Weighted clusters for the spin-1/2 XXZ model on a six-coordinated trigonal net, J = (−1, −0.8), Δ = −2

Spins 1/2 sit on an infinite six-coordinated trigonal net. Its 3D cell has six sites (A1 to A6), and A2(0,1,1) is A2 shifted by (0,1,1) cells. Each cell's 18 bonds form two symmetry classes:
class 1, J₁ = −1: A1–A2, A1–A2(0,1,1), A1–A3(−1,−1,1), A1–A3(0,−1,2), A2–A3, A2–A3(1,−1,0), A4–A5, A4–A5(−1,0,−1), A4–A6(0,0,−1), A4–A6(−1,1,−1), A5–A6(−1,−1,0), A5–A6(−1,0,1) (making separate nets)
class 2, J₂ = −0.8: A1–A5, A1–A5(0,0,1), A2–A6, A2–A6(0,−1,0), A3–A4, A3–A4(1,0,0) (making chains)
H = Σ J (SˣᵢSˣⱼ + SʸᵢSʸⱼ + Δ SᶻᵢSᶻⱼ) counts each bond once, with Δ = −2 and ħ = 1. Bound the ground-state energy per site, e.

Bounds are rounded outwards (lower ones down, upper ones up). Unless stated otherwise, gaps and percentages come from the printed numbers.

Let t₁, t₂ be the means of ⟨SˣSˣ + SʸSʸ⟩ over each class and z₁, z₂ those of ⟨SᶻSᶻ⟩ over each class. Then e = −2t₁ − 0.8 t₂ + 4z₁ + 1.6 z₂. One bond splits by its total Sᶻ, with levels −1, 0, 0.5 in class 1; −0.8, 0, 0.4 in class 2. Term by term, e ≥ −2 × 1 − 0.8 = −2.8000.

Any state bounds e from above. These repeat a unit along the given cell vectors, perhaps with commuting or disjoint gates on top, so that interval arithmetic can evaluate them on the infinite lattice.
optimized unit | repeated by | e ≤
twelve unentangled spins | (1,1,0) (1,0,−1) (0,1,−1) | −1 + 10⁻⁶
twelve spins with 36 commuting gates exp(−iθSᶻSᶻ), one a bond, in local axes | (1,1,0) (1,0,−1) (0,1,−1) | −1.0901
one 16-site and one 8-site cluster | (2,−1,−1) (1,1,0) (0,1,−1) | −1.0415
one 16-site and one 8-site cluster joined by six 4-site gates | (2,−1,−1) (1,1,0) (0,1,−1) | −1.0682

For Anderson's cluster bound, spread one cell's total couplings, −12 for t₁, −4.8 for t₂, 24 for z₁ and 9.6 for z₂, over the matching terms in a cluster, to make an operator W. Averaged over its symmetry copies, ⟨W⟩ = 6e in the ground state, so e ≥ λ/6 for its lowest eigenvalue λ. The weights can be tuned, and other terms added with weights that cancel over equivalent places, since neither changes that average. These are six of 50 clusters tried with tuned weights, each the best trade-off of bound and simplicity in its size range, except V, picked as a weaker contrast:
I, a pentagon: A1, A2, A3, A4, A5
II, a pentagon with two of its 20 neighbours: A1, A2, A3, A4, A5, A1(0,0,−1), A4(1,0,1)
III, a pentagon with four of its 20 neighbours: A1, A2, A3, A4, A5, A1(0,0,−1), A6, A4(1,0,1), A6(−1,−1,0)
IV, a class-2 bond with eight of its ten neighbours and two further sites: A1, A5, A1(0,0,−1), A5(0,0,1), A2, A6(−1,0,1), A4(1,0,1), A3(−1,−1,1), A4, A3(0,−1,2), A3, A4(0,−1,2)
V, a hexagon with six of its 24 neighbours: A1, A2, A6(0,−1,0), A5(1,0,0), A6(0,0,1), A2(0,1,1), A3(1,0,1), A4(0,−1,1), A3(−1,−1,1), A4(2,0,1), A6, A2(0,0,1)
VI, a class-2 bond with its ten neighbours and two further sites: A1, A5, A1(0,0,−1), A5(0,0,1), A2, A6(−1,0,1), A4(1,0,1), A3(−1,−1,1), A2(0,1,1), A6(−1,−1,0), A4, A3(0,−1,2), A3, A4(0,−1,2)

The table has certified lower bounds on e, with the number of free weights in brackets. The gap is from a row's best bound to the best trial state's energy, relative to that energy's magnitude, 1.0901.
cluster | sites | bonds by class | equal weights | tuned weights | added pair terms | added four-site terms | gap | seconds
I | 5 | 3+2 | −1.6573 | −1.5893 (6) | none free | none free | 46% | 0.1
II | 7 | 4+3 | −1.5658 | −1.4849 (10) | −1.4346 (16) | none free | 32% | 0.3
III | 9 | 5+4 | −1.4789 | −1.3526 (14) | −1.2682 (36) | not run | 16% | 1
IV | 12 | 8+5 | −1.4973 | −1.3089 (10) | −1.2505 (20) | not run | 15% | 3
V | 12 | 8+6 | −1.5232 | −1.4034 (10) | −1.3800 (20) | not run | 27% | 2
VI | 14 | 10+5 | −1.4515 | −1.2482 (12) | −1.1710 (32) | not run | 7.4% | 17
On VI, tuned weights close 56% of the gap from −1.4515 and added pair terms 21%. The 9 sites of III beat the 12 of V by 0.1118.

Number the sites of VI from 1 to 14. Each row's terms share its weight evenly.
for | terms | equal weight | mean in a ground state of that W | tuned weight
t₁ | 1–5, 2–6 | −2.4 | 0.102 | −3
t₁ | 1–8, 2–7 | −2.4 | 0.146 | −2.9
t₁ | 1–9, 2–10 | −2.4 | 0.146 | −2.8
t₁ | 1–12, 2–11 | −2.4 | 0.114 | −2.9
t₁ | 5–13, 6–14 | −2.4 | 0.245 | −0.4
t₂ | 1–2 | −0.96 | 0.016 | −2.4
t₂ | 1–4, 2–3 | −1.92 | 0.110 | −2.1
t₂ | 11–13, 12–14 | −1.92 | 0.178 | −0.3
z₁ | 1–5, 2–6 | 4.8 | −0.188 | 6.9
z₁ | 1–8, 2–7 | 4.8 | −0.217 | 3.3
z₁ | 1–9, 2–10 | 4.8 | −0.217 | 3.3
z₁ | 1–12, 2–11 | 4.8 | −0.200 | 6.7
z₁ | 5–13, 6–14 | 4.8 | −0.227 | 3.8
z₂ | 1–2 | 1.92 | 0.166 | 5.5
z₂ | 1–4, 2–3 | 3.84 | −0.212 | 0.5
z₂ | 11–13, 12–14 | 3.84 | −0.209 | 3.6
Equal weights let z₂ be −0.212 on 1–4 but 0.166 on the equivalent 1–2. Tuning gives these two terms the weights 0.25 and 5.5, and both means become −0.093 in a mixture of the tuned W's lowest states. For total Sᶻ = 0, 1, 2, 3, 4, W's lowest levels are −7.4926, −7.4821, −7.4927, −7.4236, −5.9852, and no other sector goes below the least of them. With these rounded weights, interval Cholesky factorization proves W ≥ −7.4927, so e ≥ −1.2488. The table's −1.2482 comes from a separate certificate, with the weights tuned to seven decimals.

That optimum still tells apart operators that the lattice makes equivalent. Added terms equalize the sets (a), (b) and (c) in turn, each the best of up to four tried, using six of the 20 further free weights.
set | added terms | mean just before its turn | weight
(a) | Sᶻ₁Sᶻ₆, Sᶻ₂Sᶻ₅ | 0.040 | 1.11
(a) | Sᶻ₃Sᶻ₁₁, Sᶻ₄Sᶻ₁₂ | 0.090 | 0.66
(a) | Sᶻ₈Sᶻ₁₀, Sᶻ₇Sᶻ₉ | −0.066 | −1.77
(b) | Sᶻ₁Sᶻ₁₃, Sᶻ₂Sᶻ₁₄ | 0.119 | −4.03
(b) | Sᶻ₅Sᶻ₈, Sᶻ₆Sᶻ₇ | 0.181 | 1.44
(b) | Sᶻ₉Sᶻ₁₂, Sᶻ₁₀Sᶻ₁₁ | 0.184 | 2.59
(c) | SˣSˣ + SʸSʸ on 1–7, 2–8 | 0.082 | 0.19
(c) | SˣSˣ + SʸSʸ on 1–14, 2–13 | 0.062 | −1.18
(c) | SˣSˣ + SʸSʸ on 3–10, 4–9 | 0.134 | 0.99
The 16 earlier weights are now −2.71, −3.16, −3.18, −2.41, −0.54, −2.57, −2.4, 0.17, 5.85, 5.46, 5.79, 7.63, −0.73, 6.34, 0.92, 2.34. With this rounding, W ≥ −7.1489, so e ≥ −1.1915, a gain of 0.0573. With unrounded weights, the three steps bring 49%, 38% and 12% of the gain (99% in all, owing to rounding). The table's −1.1710 comes from a separate certificate, with all 32 free weights tuned to seven decimals.

The best lower bound is the table's entry for VI with added pair terms, whose certificate isn't printed. So −1.1710 ≤ e ≤ −1.0901, which is 0.0901 to 0.1710 below the unentangled state's −1.
uncertified mean | optimum of cluster VI | best trial state | difference × coefficient in e
t₁ | 0.1650 | 0.0739 | 0.1822
t₂ | 0.0968 | 0.0276 | 0.0554
z₁ | −0.1744 | −0.2294 | −0.2200
z₂ | −0.0414 | −0.0015 | 0.0638
The last column adds up to 0.0814, which differs from cluster VI's gap of 0.0809 owing to rounding.

Retuning cluster IV, without added terms, at other values of Δ gives these bounds, beside its uncertified means:
Δ | e ≥ | t₁ | t₂ | z₁ | z₂
−3.5 | −1.9486 | 0.16 | 0.07 | −0.20 | −0.06
−3 | −1.7266 | 0.17 | 0.08 | −0.19 | −0.06
−2.5 | −1.5122 | 0.19 | 0.10 | −0.18 | −0.07
−1.5 | −1.1246 | 0.24 | 0.16 | −0.14 | −0.08
−1 | −0.9767 | 0.28 | 0.21 | −0.10 | −0.06
0 | −0.7984 | 0.29 | 0.26 | −0.05 | −0.03
Used as a trial state at another Δ, the original ground state has energy e + (−2z₁ − 0.8 z₂)(Δ + 2), which can't be below that row's bound. Since e ≤ −1.0901, Δ = 0 gives 2z₁ + 0.8 z₂ ≤ (−0.7984 + 1.0901)/(−2) ≤ −0.145 and Δ = −3.5 gives 2z₁ + 0.8 z₂ ≥ (−1.9486 + 1.0901)/1.5 ≥ −0.573.